O(3) quantum rotors on the simple orthorhombic lattice

Each site of the infinite simple orthorhombic lattice has a unit vector n with 3 components, whose squared angular momentum L² has levels l(l + 1). A site has 2 a-axis bonds, 2 b-axis bonds and 2 c-axis bonds.
H = ½ Σ L_i² − (3/2) Σ_a-axis n_i·n_j − ¾ Σ_b-axis n_i·n_j − (3/8) Σ_c-axis n_i·n_j.
Bound the ground-state energy per site, e.

Bounds are rounded outwards (lower ones down, upper ones up). Gaps come from the printed bounds.

Write the coupling as −(21/8)n·γn, where the matrix γ has 2/7 on a-axis bonds, 1/7 on b-axis bonds and 1/14 on c-axis bonds. Then −1 ≤ γ ≤ 1, and dropping L² gives e ≥ −21/8. Next give each bond the share |γ_ij| of its ends' kinetic energy. Its ground state is rotation invariant, and there it is |γ_ij| times the pendulum L² − (21/4) cos θ, with cos θ = n_i·n_j, which is tridiagonal on the zonal harmonics C_l, since cos θ C_l = ((l + 1)C_(l+1) + l C_(l−1))/(2l + 1). Its off-diagonal entries are negative, so putting any positive numbers in place of the C_l bounds it by the least ratio of a row's value to its C_l. Successive ratios C_l/C_(l−1) = 0.483, 0.262, 0.159, 0.119, 1, 1, … give at least −2.541. The shares add up to ½ per site, so e ≥ −1.271.

Completing a square gives L_i² ≥ div F_i − F_i² for any tangent field F_i. For a matrix B = b(γ), let F_i be the part of (Bn)_i tangent to the sphere, and s = n_i·(Bn)_i. Then L_i² ≥ 2(B_ii − s) + s² − (Bn)_i², and s² − 2s ≥ −1. What is left of H is a quadratic form in unit vectors, which its extreme eigenvalue bounds, so
e ≥ tr b − 1/2 − ½ max(b² + (21/4)γ),
with the trace taken per site and the maximum over −1 ≤ γ ≤ 1. Closed walks, with steps u = 2/7, v = 1/7 and w = 1/14, give tr γ² = 2u² + 2v² + 2w² = 3/14 and tr γ⁴ = 6u⁴ + 24u²v² + 24u²w² + 6v⁴ + 24v²w² + 6w⁴ = 261/2744, while tr γ = tr γ³ = 0.
b = 1.93 − 1.36γ has tr b = 1.93 and b² + (21/4)γ = 3.7249 + 0.0004γ + 1.8496γ² ≤ 5.575, so e ≥ −1.358.
b = 2.29 − 1.32γ − 0.68γ² has tr b ≈ 2.14429 and b² + (21/4)γ = 5.2441 − 0.7956γ − 1.372γ² + 1.7952γ³ + 0.4624γ⁴ ≤ 5.335, so e ≥ −1.024.
b = 2.3 − 1.14γ − 0.58γ² − 0.38γ³ has tr b ≈ 2.17571 and b² + (21/4)γ = 5.29 + 0.006γ − 1.3684γ² − 0.4256γ³ + 1.2028γ⁴ + 0.4408γ⁵ + 0.1444γ⁶ ≤ 5.291, so e ≥ −0.970.
The spherical model's b = √(5.25 − (21/4)γ) has tr b ≥ 2.2159 by Gauss quadrature, so e ≥ −0.910, which is the spin-wave energy less 1/2.

From above, independent rotors with |ψ|² = exp(κ cos θ) have ⟨cos θ⟩ = m(κ) = coth κ − 1/κ and energy ¼κm − (21/8)m². At κ = 3.9, m = 0.7444 and e ≤ −0.728. If |ψ|² is the distribution of the directions of correlated Gaussian vectors, the bound is only −0.498.

The table collects the lower bounds, by the degree of b. Gaps to −0.728 are relative to the best trial state's |e|, 0.728.
method | e ≥ | gap | seconds
single bonds | −1.271 | 75% | –
degree 1 | −1.358 | 87% | 0.006
degree 2 | −1.024 | 41% | 0.009
degree 3 | −0.970 | 33% | 0.01
degree 5 | −0.925 | 27% | 0.02
degree 8 | −0.913 | 25% | 0.1
square root | −0.910 | 25% | 0.2
So −0.910 ≤ e ≤ −0.728. Second-order perturbation theory gives −(9/4 + 9/16 + 9/64)/6 ≈ −0.492, above a trial state. Spin waves give −21/8 + 2.216 ≈ −0.41, above a trial state.
The structure factor S(k) averages to n² = 1 over the zone. For k ≠ 0, reflection positivity caps each component's susceptibility at 1/ε, with ε = (21/4)(1 − γ(k)), and its double commutator with H is 2/3. So S(k) ≤ ½√(6/ε), whose average is at most ½√6 × 0.503. The rest, at least 0.38, must sit at k = 0, which proves long-range order.

With N components, the coupling scaled as N(N − 1), and the better lower bound's gap relative to the size of the upper bound:
N | factor | e ≥ (bonds) | e ≥ (square root) | e ≤ | state | gap
2 | 1/3 | −0.444 | −0.361 | −0.274 | product | 32%
5 | 10/3 | −4.08 | −2.66 | −2.19 | product | 21%
9 | 12 | −14.34 | −8.80 | −7.39 | product | 19%
16 | 40 | −47.21 | −28.02 | −25.18 | Gaussian | 11%
32 | 496/3 | −193.69 | −112.48 | −106.64 | Gaussian | 5.5%